Lattice gas on the rhombohedral lattice of chains, with V₁, V₂, V₃, V₅ and V₆

The infinite rhombohedral lattice of chains consists of the integer points (x, y, z) with x − y ≡ z mod 3, with metric R² = 10x² + 10xy + 10y² + z². Each site has an occupation n = 0 or 1, and H = Σ V nᵢnⱼ, counting each pair once, with couplings labelled by symmetry class.

class | R² | example | pairs per site
1 | 9 | (0,0,0) to (0,0,3) | 1
2 | 11 | (0,0,0) to (1,0,1) | 3
3 | 14 | (0,0,0) to (0,1,2) | 3
5 | 30 | (0,0,0) to (1,1,0) | 3
6 | 35 | (0,0,0) to (0,1,5) | 3

Bound the least energy per site E₀ at each density θ from 0 to 1/2, for (V₁, V₂, V₃, V₅, V₆) = (−4, 3, 2, 2, 1), (20, 3, −2, 3, 5) and (6, 2, 1, 6, 6).

With spatial averages θ = ⟨n⟩ and P = ⟨nᵢnⱼ⟩, the energy per site is E = V₁P₁ + 3V₂P₂ + 3V₃P₃ + 3V₅P₅ + 3V₆P₆. An inequality that holds in every state of a small cluster can be averaged over all the cluster's symmetry images. That makes it a linear constraint on these moments in any configuration, periodic or not. Below, a, b, c, … are the values on a cluster's sites, in order, and brackets give the classes of their pairs. Coexisting domains of two structures attain the chord between their points (θ, E). Kanamori's method proves a chord to be E₀ by writing E minus the chord as a sum of nonnegative terms.

For (−4, 3, 2, 2, 1), E = −4P₁ + 9P₂ + 6P₃ + 6P₅ + 3P₆. A search of periodic cells suggests these structures, with moments (θ, P₁, P₂, P₃, P₅, P₆):
I: the empty lattice; (0, 0, 0, 0, 0, 0); E = 0
II: particles only at (0,0,0), with periods (0,0,3), (2,0,−1), (0,2,1) (4-site cell, space group R-3m); (1/4, 1/4, 0, 0, 0, 0); E = −1
III: particles only where y ≡ 0 mod 2 (2-site cell, space group P2/m); (1/2, 1/2, 1/6, 1/6, 1/6, 1/6); E = 2

On the pair a (0,0,0), b (0,0,3) [in class 1], L₁ = ⟨a(1−b)⟩ = θ − P₁ ≥ 0.
Chord I–II is exact, as E + 4θ = 4L₁ + 9P₂ + 6P₃ + 6P₅ + 3P₆ ≥ 0.
On the triangle a (0,0,0), b (1,0,1), c (0,0,3) [ac in class 1; ab in 2; bc in 3], the integer N = b+c−a has ⟨N⟩ = θ and ⟨N²⟩ = 3θ − 2P₁ − 2P₂ + 2P₃, so N(N−1) ≥ 0 gives L₂ = θ − P₁ − P₂ + P₃ ≥ 0.
On the tetrahedron a (0,0,0), b (1,1,0), c (−1,2,0), d (0,1,5) [ab, ac, bc in 5; ad, bd, cd in 6], N = a+b+c+d has ⟨N⟩ = 4θ and ⟨N²⟩ = 4θ + 6P₅ + 6P₆, so (N−1)(N−2) ≥ 0 gives L₃ = 1 − 4θ + 3P₅ + 3P₆ ≥ 0.
On the rhombus a (0,1,−1), b (0,0,0), c (1,1,0), d (1,0,1) [ab, ac, bd, cd in 2; ad in 3; bc in 5], N = a+b+c+d has ⟨N⟩ = 4θ and ⟨N²⟩ = 4θ + 8P₂ + 2P₃ + 2P₅, so (N−1)(N−2) ≥ 0 gives L₄ = 1 − 4θ + 4P₂ + P₃ + P₅ ≥ 0.
Chord II–III is exact, as E − (12θ − 4) = L₁ + 3L₂ + L₃ + 3L₄ ≥ 0.

So at chemical potential μ the ground state has θ = 1/4 for −4 < μ < 12. A linear program at fixed θ also bounds E₀, starting from the range that the one-site moment leaves each term alone (Fréchet's inequalities). The table gives its bound at the θ of II and III as larger clusters are admitted, and the worst gap there, relative to the 3 by which III beats a random arrangement with the same θ, which has E = 5.

θ | 1/4 | 1/2 | gap
each term alone (Fréchet) | −1 | −2 | 133%
plus L on ≤ 3 sites | −1 | −2 | 133%
plus L on ≤ 4 sites | −1 | 2 | 0

For (20, 3, −2, 3, 5), E = 20P₁ + 9P₂ − 6P₃ + 9P₅ + 15P₆. The candidates are:
I: θ = 0, E = 0
IV: particles only where y + 2z ≡ 0 mod 4 (4-site cell, space group C2/m); (1/4, 0, 0, 1/12, 0, 0); E = −1/2
V: particles only where 2x − y + z ≡ 0, 1 mod 6 (6-site cell, space group C2/c); (1/3, 0, 0, 2/9, 1/9, 0); E = −1/3
VI: particles only where z ≡ 0 mod 2 (2-site cell, space group R-3m); (1/2, 0, 0, 1/2, 1/2, 0); E = 3/2

On the tetrahedron a (0,0,0), b (1,1,0), c (−1,2,0), d (0,1,2) [ad, bd, cd in 3; ab, ac, bc in 5], N = a+b+c−d has ⟨N⟩ = 2θ and ⟨N²⟩ = 4θ − 6P₃ + 6P₅, so N(N−1) ≥ 0 gives L₅ = θ − 3P₃ + 3P₅ ≥ 0.
Chord I–IV is exact, as E + 2θ = 2L₅ + 20P₁ + 9P₂ + 3P₅ + 15P₆ ≥ 0.
Chord IV–V is exact, as E − (2θ − 1) = L₃ + 2L₅ + 20P₁ + 9P₂ + 12P₆ ≥ 0.
On a (0,0,0), b (1,1,0), c (−1,2,0), d (0,1,2), e (0,1,5) [de in 1; ad, bd, cd in 3; ab, ac, bc in 5; ae, be, ce in 6], N = a+b+c−d+e has ⟨N⟩ = 3θ and ⟨N²⟩ = 5θ − 2P₁ − 6P₃ + 6P₅ + 6P₆, so (N−1)(N−2) ≥ 0 gives L₆ = 1 − 2θ − P₁ − 3P₃ + 3P₅ + 3P₆ ≥ 0.
Chord V–VI is exact, as E − (11θ − 4) = (3/2)L₄ + (5/2)L₆ + (45/2)P₁ + 3P₂ + (15/2)P₆ ≥ 0.
So θ = 1/4 for −2 < μ < 2 and θ = 1/3 for 2 < μ < 11. At θ = 1/2 the linear program's bound, with Fréchet's inequalities always kept, drops from 3/2 to 1 without L₄ and 3/8 without L₆. No other single L matters there.

For (6, 2, 1, 6, 6), E = 6P₁ + 6P₂ + 3P₃ + 18P₅ + 18P₆. The candidates are:
I: θ = 0, E = 0
VII: particles only where x + y − 2z ≡ 0 mod 7 (7-site cell, space group P-1); (1/7, 0, 0, 0, 0, 0); E = 0
IV: θ = 1/4, E = 1/4
VIII: particles only where x − y + 4z ≡ 0, 1, 2 mod 8 (8-site cell, space group P2/m); (3/8, 0, 1/24, 5/24, 1/8, 1/24); E = 31/8
IX: particles only where y + 2z ≡ 0, 1 mod 4 (4-site cell, space group C2/c); (1/2, 0, 1/6, 1/3, 1/6, 1/6); E = 8

Chord I–VII is exact, as E = 6P₁ + 6P₂ + 3P₃ + 18P₅ + 18P₆ ≥ 0.
On a (1,0,−2), b (−1,1,−2), c (0,2,−2), d (0,1,−1), e (0,0,0), f (1,1,0), g (−1,2,0), k (1,0,1), l (−1,1,1), m (0,2,1), o (0,1,2), p (0,0,3), r (1,1,3), s (−1,2,3), add these lines, whose means follow the arrows:
  −(a + b + c + d + e + f + g + k + l + m + o + p + r + s) → −14θ
  ak + bl + cm + ep + fr + gs → 6P₁
  ad + bd + cd + de + df + dg + ek + el + fk + fm + gl + gm + ko + lo + mo + op + or + os → 18P₂
  ae + af + be + bg + cf + cg + dk + dl + dm + eo + fo + go + kp + kr + lp + ls + mr + ms → 18P₃
  ab + ac + bc + ef + eg + fg + kl + km + lm + pr + ps + rs → 12P₅
  ap + ar + bp + bs + cr + cs → 6P₆
Over 2¹⁴ states the least sum is −2, so L₇ = 1 − 7θ + 3P₁ + 9P₂ + 9P₃ + 6P₅ + 3P₆ ≥ 0.
Chord VII–IV is exact, as E − ((7/3)θ − 1/3) = (1/3)L₇ + 5P₁ + 3P₂ + 16P₅ + 17P₆ ≥ 0.
On a (0,1,−4), b (0,1,−1), c (0,0,0), d (1,1,0), e (−1,2,0), f (1,0,1), g (−1,1,1), k (0,2,1), l (0,1,2), m (0,1,5), add:
  −(a + m) − 2(b + c + d + e + f + g + k + l) → −18θ
  2bl → 2P₁
  bc + bd + be + cf + cg + df + dk + eg + ek + fl + gl + kl → 12P₂
  bf + bg + bk + cl + dl + el → 6P₃
  cd + ce + de + fg + fk + gk → 6P₅
  af + ag + ak + cm + dm + em → 6P₆
Over 2¹⁰ states the least sum is −4, so L₈ = 2 − 9θ + P₁ + 6P₂ + 3P₃ + 3P₅ + 3P₆ ≥ 0.
Chord IV–VIII is exact, as E − (29θ − 7) = 5L₃ + L₈ + 5P₁ ≥ 0.
On the tetrahedron a (2,−1,0), b (0,0,0), c (1,1,0), d (1,0,1) [ad, bd, cd in 2; ab, ac, bc in 5], N = a+b+c+d has ⟨N⟩ = 4θ and ⟨N²⟩ = 4θ + 6P₂ + 6P₅, so (N−1)(N−2) ≥ 0 gives L₉ = 1 − 4θ + 3P₂ + 3P₅ ≥ 0.
On the parallelogram a (1,0,−2), b (0,0,0), c (1,0,1), d (0,0,3) [ac, bd in 1; bc in 2; ab, cd in 3; ad in 6], N = a+b+c+d has ⟨N⟩ = 4θ and ⟨N²⟩ = 4θ + 4P₁ + 2P₂ + 4P₃ + 2P₆, so (N−1)(N−2) ≥ 0 gives L₁₀ = 1 − 4θ + 2P₁ + P₂ + 2P₃ + P₆ ≥ 0.
On a (2,−1,0), b (0,0,0), c (1,1,0), d (1,0,1), e (1,0,4), f (1,−1,5), g (2,0,5), k (0,1,5), add:
  −(d + e) − 2(a + b + c + f + g + k) → −14θ
  ad + bd + cd + ef + eg + ek → 6P₂
  ab + ac + bc + fg + fk + gk → 6P₅
  af + ag + bf + bk + cg + ck → 6P₆
Over 2⁸ states the least sum is −4, so L₁₁ = 2 − 7θ + 3P₂ + 3P₅ + 3P₆ ≥ 0.
Chord VIII–IX is exact, as E − (33θ − 17/2) = (9/2)L₃ + (1/2)L₉ + (3/2)L₁₀ + L₁₁ + 3P₁ ≥ 0.
So θ = 1/7 for 0 < μ < 7/3, θ = 1/4 for 7/3 < μ < 29 and θ = 3/8 for 29 < μ < 33. At θ = 1/2 the linear program's bound drops from 8 to 93/16 without L₃ and 15/2 without L₁₀. No other single L matters there.

The searches whose results were kept took 0.7 s, with candidate clusters and inequalities already listed.